Chiral XY chain with a biquadratic coupling in the potential 0.3(1 − cos x) + 0.1(1 − cos 2x)

An infinite classical chain has planar spins at angles xᵢ, and H = Σ [W(xᵢ₊₁ − xᵢ) + V(xᵢ)], with W(d) = 1 − cos(d − a) + 0.5(1 − cos 2d) and V(x) = 0.3(1 − cos x) + 0.1(1 − cos 2x). Bound the least energy per site, E₀, over all configurations and mean twists, for a = 45°, 60°, 100°, 115°, 135° and 160°.

Bounds are rounded outwards (lower ones down, upper ones up) after allowing for numerical error, so even a round value can move by one in the last place. Gaps come from the printed bounds.

Give the link from x to y the energy W(y − x) + (V(x) + V(y))/2 + u(y) − u(x). For any bounded u the last two terms telescope, so the cheapest link bounds E₀ from below. The symmetry (x, y) → (−y, −x) allows an odd u, so take u = Σ bₘ sin mx, with m = 1 to n. A linear program chooses the bₘ, and interval arithmetic on a refined grid, with a bound on the curvature between its points, proves each minimum. By periodicity only |y − x − a| ≤ π matters.

For a = 45°, the trial state, from a search of periodic ones, has every x = 0°. It gives E₀ ≤ 0.29290, while states with mean steps of 51.4° and 60° lie 162% and 192% higher (such comparisons use unrounded energies, and omit rivals with periods over 7 sites, which can lie closer or slightly lower). With u = 0 a cheapest link runs from about −7° to 7°, and changes sin x by 0.24, which a chain cannot do on average. Percentages are relative to the upper bound.

n | bₘ | lower bound | gap
0 | – | 0.2065 | 29%
1 | 0.7 | 0.29288 | 0.0068%

For a = 60°, the trial state has every x = 0°. It gives E₀ ≤ 0.50001, while states with mean steps of 51.4° and 60° lie 62% and 75% higher. With u = 0 a cheapest link runs from about −9° to 9°, and changes sin x by 0.31.

n | bₘ | lower bound | gap
0 | – | 0.360 | 28%
1 | 0.68 | 0.49340 | 1.3%
2 | 0.70, 0.08 | 0.49999 | 0.0040%

For a = 100°, the trial state takes x = 16.1°, 174.6°, 332.8°, 360°, 387.2°, 545.4°, 703.9° and repeats 720° further on, a mean step of 102.9°. It gives E₀ ≤ 0.94047, while states with mean steps of 120° and 90° lie 0.18% and 0.41% higher. With u = 0 a cheapest link runs from about 2° to 156°, and changes sin x by 0.37.

n | bₘ | lower bound | gap
0 | – | 0.9081 | 3.4%
1 | 0.03 | 0.9142 | 2.8%
2 | 0.0583, −0.0286 | 0.93301 | 0.79%
3 | −0.0028, −0.0341, 0.0275 | 0.93489 | 0.59%
5 | not listed | 0.93758 | 0.31%
8 | not listed | 0.93892 | 0.16%

For a = 115°, the trial state takes x = 0°, 165.8°, 331°, 488.3°, 646.7°, 793.3°, 951.7°, 1109°, 1274.2° and repeats 1440° further on, a mean step of 160°. It gives E₀ ≤ 0.79802, while states with mean steps of 154.3° and 144° lie 0.81% and 7.6% higher. With u = 0 a cheapest link runs from about 2° to 161°, and changes sin x by 0.29.

n | bₘ | lower bound | gap
0 | – | 0.7116 | 11%
1 | 0.03 | 0.7156 | 10%
2 | 0.0392, −0.1246 | 0.7862 | 1.5%
3 | 0.035, −0.120, −0.005 | 0.78969 | 1.0%
5 | not listed | 0.79705 | 0.12%

For a = 135°, the trial state has 15 relaxed values of x (not listed) and repeats 2520° further on, a mean step of 168°. It gives E₀ ≤ 0.58339, while states with mean steps of 180° and 154.3° lie 1.6% and 8.9% higher. With u = 0 a cheapest link runs from about 2° to 167°, and changes sin x by 0.19.

n | bₘ | lower bound | gap
0 | – | 0.5023 | 14%
1 | 0.02 | 0.5042 | 14%
2 | 0.03, −0.18 | 0.5675 | 2.7%
3 | 0.02665, −0.17966, −0.00575 | 0.5713 | 2.1%
5 | not listed | 0.57989 | 0.60%
8 | not listed | 0.58279 | 0.10%

For a = 160°, the trial state takes x = 0°, 180° and repeats 360° further on, a mean step of 180°. It gives E₀ ≤ 0.36031, while states with mean steps of 154.3° and 144° lie 62% and 82% higher. With u = 0 a cheapest link runs from about 1° to 174°, and changes sin x by 0.087.

n | bₘ | lower bound | gap
0 | – | 0.3407 | 5.4%
1 | 0.01 | 0.3410 | 5.4%
2 | 0, −0.17 | 0.36030 | 0.0028%

The lower bounds took 6 s.